A Delsarte–Yudin test of the axes through the tensor product of simplices with 3, 5 and 5 vertices as a ground state of 1/r² on ℝP³¹

N = 75 undirected axes in ℝ³² act as classical particles. Two at an angle θ have the distance r = sin θ. The energy E sums 1/r² over all 2775 pairs, and E₀ is its minimum. The candidate is the axes through the tensor products of unit vectors to the vertices of regular simplices of 3, 5 and 5 points.

Bounds are rounded outwards (lower ones down, upper ones up). Unlike other decimals, differences from a bound (also as percentages) use its printed value.

Inner products multiply. Changing a factor contributes −1/2, −1/4 and −1/4 respectively, in 2, 4 and 4 ways. For axes these inner products are squared.

With t = cos²θ, a pair has f(t) = 1/(1 − t). The zonal polynomials of ℝP³¹ are P₁ = (32t − 1)/31, P₂ = (408t² − 68t + 1)/341, P₃ = (3648t³ − 1368t² + 108t − 1)/2387, … Decimals are calculated from unrounded values, and then rounded.
t | partners n | f | P₁ | P₂ | P₃
1/1024 | 32 | 1024/1023 | −1/32 | 359/131072 | −0.00037530
1/256 | 16 | 256/255 | −7/248 | 6067/2793472 | −0.00025085
1/64 | 16 | 64/63 | −1/62 | 19/174592 | 215/1396736
1/16 | 8 | 16/15 | 1/31 | −53/10912 | 83/152768
1/4 | 2 | 4/3 | 7/31 | 19/682 | −5/4774
So E/N = ½ Σ n f = 37.774. The candidate's structure factors S_k = 1 + Σ n P_k are S₁ = 0, S₂ = 1.1410, S₃ = 0.98869, so it's a 1-design. Any configuration's S_k are sums of squares, and for h = Σ c_k P_k,
2E/N = 75c₀ − h(1) + Σ n (f − h) + Σ_(k≥1) c_k S_k.
A bound needs h ≤ f and c₁, c₂, … ≥ 0.

With S₁ = 0 the 74 partners have the mean t = 43/2368, so Jensen's inequality suggests a tangent nearby. At t = 1/50, f = 50/49 and f′ = 2500/2401, so the tangent is h = 19825/19208 + (19375/19208) P₁. The slack f − h = (2500/2401)(t − 1/50)²/(1 − t) is nonnegative on [0, 1). Hence E₀/N ≥ (75c₀ − h(1))/2 = (75 × 19825/19208 − 100/49)/2, and
37.6841 ≤ E₀/N ≤ 37.7740.

These bounds differ by 0.0899, which is 18% of the 0.502 saved over random positions. Of the slack, 6.7% comes from t = 1/1024, 2.4% from t = 1/256, 0.2% from t = 1/64, 8.9% from t = 1/16 and 81.8% from t = 1/4. The candidate is not a ground state: numerical descent reaches a verified E/N ≤ 37.6858, which is below the candidate's E/N by 0.0882, or 98% of the gap. So 37.6841 ≤ E₀/N ≤ 37.6858.